Is the CCSD density matrix that of any state? Mg₂O with Mg1–O at 3.6 Å, (8e, 8o)

The model geometry is linear, with these bond lengths in Å: each Mg–O 1.81. From there Mg1–O is set to 3.6 Å, the pieces moving rigidly. H is the Coulomb Hamiltonian of 8 electrons in the 8 natural orbitals of a ¹A₁ CASSCF/cc-pVDZ solution, with 12 inner orbitals (8 a₁, 2 b₁, 2 b₂) kept full. This finite model is defined by its integrals in double precision, and its lower bounds say nothing about the continuum.

Orbitals (C2v labels; main atomic weights; outer means beyond the valence shells):
1 (b₁), 2 (b₂): O 2pπ
3 (a₁): Mg1 3sσ
4 (a₁): σ(Mg2–O); O 2p 56%, Mg2 3s 39%
5 (a₁): σ*(Mg2–O); Mg2 3s 49%, O 2p 42%
6 (a₁): Mg1 3pσ
7 (b₁), 8 (b₂): partly outer π

The determinant Φ with occupations |22220000⟩ lies at −473.9427 hartree. E is H's lowest singlet eigenvalue, in millihartree (mEh) from there, and −E will be called the correlation energy. Which positivity conditions do the CCSD moments break, and does that take the CCSD energy below E?

Energy bounds are rounded outwards (lower ones down, upper ones up), and the Hartree–Fock, MP2, CCSD and CCSD(T) energies towards E. The bounds' gaps, and the percentages that follow, come from the printed numbers.

⟨H⟩ is linear in the one- and two-electron density matrices (the moments), so its minimum under conditions that every state obeys is a lower bound, here certified in interval arithmetic. The minimizing moments are called the optimum. With annihilators a, occupations n = a†a and their total N, ⟨B†B⟩ ≥ 0 for any linear combination B of monomials aa (D), a†a† (Q) or a†a (G). For aaa (T1) or a†aa (T2), the three-electron terms cancel in ⟨B†B + BB†⟩ ≥ 0. The moments are spin-invariant, and obey the sum rules ⟨X(N − 8)⟩ = ⟨XS_z⟩ = 0 for X = 1 or a†a.

Full CI (492 ¹A₁ functions) gives a state Ψ with the leading weights |22220000⟩ 0.808, |22202000⟩ 0.116, |22020200⟩ 0.026, |11220011⟩ 0.0080, |12211010⟩ 0.0074, |21211001⟩ 0.0074. Ψ proves E ≤ −165.916 and is numerically exact, so a lower bound's gap to that is its own slack. MP2, CCSD (iterated from the CISD amplitudes) and CCSD(T) are floating-point values for the same H, on the restricted Hartree–Fock solution that Φ relaxes to. Its HOMO–LUMO gap is 0.23 hartree. In mEh from Φ, it lies at −1.286, MP2 at −167.385, CCSD at −161.926 and CCSD(T) at −163.630.

The CCSD moments are symmetrized matrix elements between its left (Λ) and right states. They obey the sum rules and give its energy, but since the two states differ, squares need not be positive. Like the optima, they are uncertified. In this selection, n with no arrow counts both spins, and S is an orbital's spin.
rounded mean of | Ψ | CCSD | DQG+T1+T2 | DQG
n₁, n₂ | 1.965 | 1.969 | 1.964 | 1.944
n₃ | 1.931 | 1.932 | 1.930 | 1.912
n₄ | 1.731 | 1.737 | 1.731 | 1.727
n₅ | 0.272 | 0.265 | 0.272 | 0.316
n₆ | 0.068 | 0.067 | 0.068 | 0.077
n₇, n₈ | 0.034 | 0.030 | 0.035 | 0.040
a†₅↑a†₅↓a₄↓a₄↑ | −0.326 | −0.325 | −0.325 | −0.320
a†₆↑a†₆↓a₃↓a₃↑ | −0.175 | −0.173 | −0.175 | −0.182
a†₇↑a†₇↓a₁↓a₁↑ | −0.081 | −0.079 | −0.082 | −0.092
S₁·S₇ | −0.012 | −0.011 | −0.012 | −0.013
S₄·S₅ | −0.008 | −0.007 | −0.008 | −0.004

An eigenvalue is the least value of a condition's mean square over B with coefficients of norm 1. For the CCSD moments:
condition | eigenvalue | its operator B
D | −0.00064 | 0.55 a₅↓a₅↑ − 0.42 a₇↓a₇↑ − 0.42 a₈↓a₈↑ − 0.35 a₆↓a₅↑ + 0.35 a₆↑a₅↓ + …
Q | −0.00064 | 0.76 a†₄↑a†₄↓ − 0.36 a†₁↑a†₁↓ − 0.36 a†₂↑a†₂↓ + 0.27 a†₅↑a†₅↓ + 0.21 a†₃↑a†₄↓ + …
G | −0.0012 | 0.40 a†₁↑a₇↑ + 0.40 a†₁↓a₇↓ + 0.40 a†₂↑a₈↑ + 0.40 a†₂↓a₈↓ − 0.34 a†₄↑a₅↑ + …
T1 | −0.00009 | 0.74 a₆↓a₅↑a₃↑ − 0.43 a₆↑a₅↑a₃↓ − 0.31 a₆↑a₅↓a₃↑ − 0.27 a₆↓a₄↑a₃↑ + 0.18 a₅↓a₅↑a₃↑ + …
T2 | −0.0032 | 0.50 n₅↓a₄↑ + 0.44 n₅↑a₄↑ − 0.44 a†₄↓a₅↓a₅↑ − 0.34 n₄↓a₄↑ + 0.16 n₇↓a₄↑ + …

CCSD violates D, for example on orbitals 1 [O 2pπ], 4 [σ(Mg2–O)], 5 [σ*(Mg2–O)] and 7 [partly outer π]. Take B₁ = a₄↓a₁↑, B₂ = a₄↑a₁↓ and B₃ = a₇↓a₅↑.
rounded mean of | Ψ | CCSD
B₁†B₁ = n₁↑n₄↓ | 0.85410 | 0.85616
B₂†B₂ = n₁↓n₄↑ | 0.85410 | 0.85616
B₃†B₃ = n₅↑n₇↓ | 0.00616 | 0.00308
B₁†B₂ = a†₁↑a†₄↓a₄↑a₁↓ | −0.00253 | −0.00257
B₁†B₃ = a†₁↑a†₄↓a₇↓a₅↑ | −0.02339 | −0.02422
B₂†B₃ = a†₁↓a†₄↑a₇↓a₅↑ | 0.05131 | 0.04706
For B = B₁ − 2B₂ + 32B₃, the last column gives ⟨B†B⟩ = 0.85616 + 4×0.85616 + 1024×0.00308 + 4×0.00257 − 64×0.02422 − 128×0.04706 = −0.12876, against 2.52382 in Ψ.

CCSD violates Q, for example on orbitals 1 [O 2pπ], 4 [σ(Mg2–O)] and 5 [σ*(Mg2–O)]. Take B₁ = a†₅↑a†₅↓, B₂ = a†₄↑a†₄↓ and B₃ = a†₁↑a†₁↓.
rounded mean of | Ψ | CCSD
B₁†B₁ = (1−n₅↑)(1−n₅↓) = 1 − n₅↑ − n₅↓ + n₅↑n₅↓ | 0.85412 | 0.85805
B₂†B₂ = (1−n₄↑)(1−n₄↓) = 1 − n₄↑ − n₄↓ + n₄↑n₄↓ | 0.12563 | 0.12282
B₃†B₃ = (1−n₁↑)(1−n₁↓) = 1 − n₁↑ − n₁↓ + n₁↑n₁↓ | 0.00770 | 0.00680
B₁†B₂ = a₅↓a₅↑a†₄↑a†₄↓ = a†₄↑a†₄↓a₅↓a₅↑ | −0.32564 | −0.32464
B₁†B₃ = a₅↓a₅↑a†₁↑a†₁↓ = a†₁↑a†₁↓a₅↓a₅↑ | −0.02224 | −0.02053
B₂†B₃ = a₄↓a₄↑a†₁↑a†₁↓ = a†₁↑a†₁↓a₄↓a₄↑ | 0.00929 | 0.00885
For B = 3B₁ + 8B₂ − B₃, the last column gives ⟨B†B⟩ = 9×0.85805 + 64×0.12282 + 0.00680 − 48×0.32464 + 6×0.02053 − 16×0.00885 = −0.01141, against 0.08918 in Ψ.

CCSD violates G, for example on orbitals 1 [O 2pπ], 4 [σ(Mg2–O)], 5 [σ*(Mg2–O)] and 7 [partly outer π]. Take B₁ = a†₇↑a₄↓, B₂ = a†₅↑a₁↓ and B₃ = a†₁↑a₅↓.
rounded mean of | Ψ | CCSD
B₁†B₁ = n₄↓(1−n₇↑) = n₄↓ − n₄↓n₇↑ | 0.85411 | 0.85600
B₂†B₂ = n₁↓(1−n₅↑) = n₁↓ − n₁↓n₅↑ | 0.85262 | 0.85476
B₃†B₃ = (1−n₁↑)n₅↓ = n₅↓ − n₁↑n₅↓ | 0.00616 | 0.00292
B₁†B₂ = a†₄↓a₇↑a†₅↑a₁↓ = −a†₄↓a†₅↑a₇↑a₁↓ | 0.00183 | 0.00168
B₁†B₃ = a†₄↓a₇↑a†₁↑a₅↓ = a†₁↑a†₄↓a₇↑a₅↓ | 0.05131 | 0.04706
B₂†B₃ = a†₁↓a₅↑a†₁↑a₅↓ = −a†₁↑a†₁↓a₅↓a₅↑ | 0.02224 | 0.02053
For B = 2B₁ + B₂ − 33B₃, the last column gives ⟨B†B⟩ = 4×0.85600 + 0.85476 + 1089×0.00292 + 4×0.00168 − 132×0.04706 − 66×0.02053 = −0.10154, against 2.74386 in Ψ.

CCSD violates T1, for example on orbitals 3 [Mg1 3sσ], 4 [σ(Mg2–O)], 5 [σ*(Mg2–O)] and 6 [Mg1 3pσ]. Take B₁ = a₄↓a₄↑a₃↑, B₂ = a₅↓a₅↑a₃↑, B₃ = a₆↓a₅↑a₃↑ and B₄ = a₆↑a₅↑a₃↓, with {B₁†, B₄} = 0 (braces are anticommutators).
rounded mean of | Ψ | CCSD
{B₁†, B₁} = n₃↑n₄↑n₄↓ + (1−n₃↑)(1−n₄↑)(1−n₄↓) = 1 − n₃↑ − n₄↑ − n₄↓ + n₃↑n₄↑ + n₃↑n₄↓ + n₄↑n₄↓ | 0.832000 | 0.827255
{B₂†, B₂} = n₃↑n₅↑n₅↓ + (1−n₃↑)(1−n₅↑)(1−n₅↓) | 0.148874 | 0.154357
{B₃†, B₃} = n₃↑n₅↑n₆↓ + (1−n₃↑)(1−n₅↑)(1−n₆↓) | 0.000948 | 0.001027
{B₄†, B₄} = n₃↓n₅↑n₆↑ + (1−n₃↓)(1−n₅↑)(1−n₆↑) | 0.000885 | 0.000801
{B₁†, B₂} = [n₃↑ + (1−n₃↑)]a†₄↑a†₄↓a₅↓a₅↑ = a†₄↑a†₄↓a₅↓a₅↑ | −0.325637 | −0.324642
{B₁†, B₃} = [n₃↑ + (1−n₃↑)]a†₄↑a†₄↓a₆↓a₅↑ = a†₄↑a†₄↓a₆↓a₅↑ | 0.010624 | 0.011782
{B₂†, B₃} = [n₃↑n₅↑ − (1−n₃↑)(1−n₅↑)]a†₅↓a₆↓ = −(1 − n₃↑ − n₅↑)a†₅↓a₆↓ | −0.008000 | −0.009383
{B₂†, B₄} = [n₅↑ + (1−n₅↑)]a†₃↑a†₅↓a₆↑a₃↓ = a†₃↑a†₅↓a₆↑a₃↓ | −0.000210 | −0.000275
{B₃†, B₄} = [n₅↑ + (1−n₅↑)]a†₃↑a†₆↓a₆↑a₃↓ = a†₃↑a†₆↓a₆↑a₃↓ | 0.000001 | 0.000259
For B = B₁ + 3B₂ + 16B₃ − 4B₄, the last column gives ⟨B†B + BB†⟩ = 0.827255 + 9×0.154357 + 256×0.001027 + 16×0.000801 − 6×0.324642 + 32×0.011782 − 96×0.009383 + 24×0.000275 − 128×0.000259 = −0.005952, against 0.051772 in Ψ.

CCSD violates T2, for example on orbitals 3 [Mg1 3sσ], 4 [σ(Mg2–O)], 5 [σ*(Mg2–O)] and 6 [Mg1 3pσ]. Take B₁ = a†₅↓a₄↑a₃↑, B₂ = a†₄↓a₅↑a₃↑, B₃ = a†₆↓a₆↑a₅↑ and B₄ = a†₃↓a₅↑a₃↑, with {B₁†, B₃} = 0.
rounded mean of | Ψ | CCSD
{B₁†, B₁} = n₃↑n₄↑(1−n₅↓) + (1−n₃↑)(1−n₄↑)n₅↓ = n₅↓ + n₃↑n₄↑ − n₃↑n₅↓ − n₄↑n₅↓ | 0.832152 | 0.827674
{B₂†, B₂} = n₃↑(1−n₄↓)n₅↑ + (1−n₃↑)n₄↓(1−n₅↑) | 0.149663 | 0.155506
{B₃†, B₃} = n₅↑n₆↑(1−n₆↓) + (1−n₅↑)(1−n₆↑)n₆↓ | 0.001005 | 0.000897
{B₄†, B₄} = n₃↑(1−n₃↓)n₅↑ + (1−n₃↑)n₃↓(1−n₅↑) | 0.000195 | 0.000209
{B₁†, B₂} = −[n₃↑ + (1−n₃↑)]a†₄↑a†₄↓a₅↓a₅↑ = −a†₄↑a†₄↓a₅↓a₅↑ | 0.325637 | 0.324642
{B₁†, B₄} = [n₃↑ + (1−n₃↑)]a†₃↓a†₄↑a₅↓a₅↑ = a†₃↓a†₄↑a₅↓a₅↑ | 0.003317 | 0.003291
{B₂†, B₃} = −[n₅↑ + (1−n₅↑)]a†₃↑a†₆↓a₆↑a₄↓ = −a†₃↑a†₆↓a₆↑a₄↓ | −0.000720 | −0.000776
{B₂†, B₄} = −[n₃↑n₅↑ − (1−n₃↑)(1−n₅↑)]a†₃↓a₄↓ = (1 − n₃↑ − n₅↑)a†₃↓a₄↓ | 0.002842 | 0.003414
{B₃†, B₄} = −[n₅↑ + (1−n₅↑)]a†₃↓a†₆↑a₆↓a₃↑ = −a†₃↓a†₆↑a₆↓a₃↑ | −0.000001 | −0.000259
For B = B₁ − 3B₂ + 9B₃ + 38B₄, the last column gives ⟨B†B + BB†⟩ = 0.827674 + 9×0.155506 + 81×0.000897 + 1444×0.000209 − 6×0.324642 + 76×0.003291 + 54×0.000776 − 228×0.003414 − 684×0.000259 = −0.009699, against 0.230594 in Ψ.

The lower bounds L are:
conditions | L | gap over −E | seconds
DQ | −1211.416 | 630% | 0.2
DQG | −177.571 | 7.0% | 0.4
DQG+T1 | −172.334 | 3.9% | 0.8
DQG+T1+T2 | −166.666 | 0.45% | 4.0
Each comes with an identity ⟨H⟩ − L = a sum of squares, which holds for any moments that obey the sum rules. Split by condition, the certificates found give, in mEh:
certificate | moments | D | Q | G | T1 | T2 | rounding | ⟨H⟩ − L
DQ | Ψ | 516.196 | 529.303 | – | – | – | 0.001 | 1045.500
DQ | CCSD | 510.155 | 539.335 | – | – | – | 0.000 | 1049.490
DQG | Ψ | 2.367 | 1.606 | 7.682 | – | – | 0.000 | 11.655
DQG | CCSD | 2.505 | 1.286 | 11.854 | – | – | 0.000 | 15.645
DQG+T1 | Ψ | 0.753 | 0.314 | 3.834 | 1.516 | – | 0.001 | 6.418
DQG+T1 | CCSD | 0.539 | 0.414 | 8.025 | 1.429 | – | 0.001 | 10.408
DQG+T1+T2 | Ψ | 0.000 | 0.006 | 0.280 | 0.012 | 0.452 | 0.000 | 0.750
DQG+T1+T2 | CCSD | 0.001 | 0.021 | 1.899 | 0.031 | 2.788 | 0.000 | 4.740

CCSD is at least 3.990 mEh above E (about 2.4% of −E), although no state has its moments. CCSD(T) is at least 2.286 mEh above E (about 1.4% of −E). Only DQG+T1+T2 shows that MP2 is below E, and puts it at least 0.719 mEh below (about 0.43% of −E).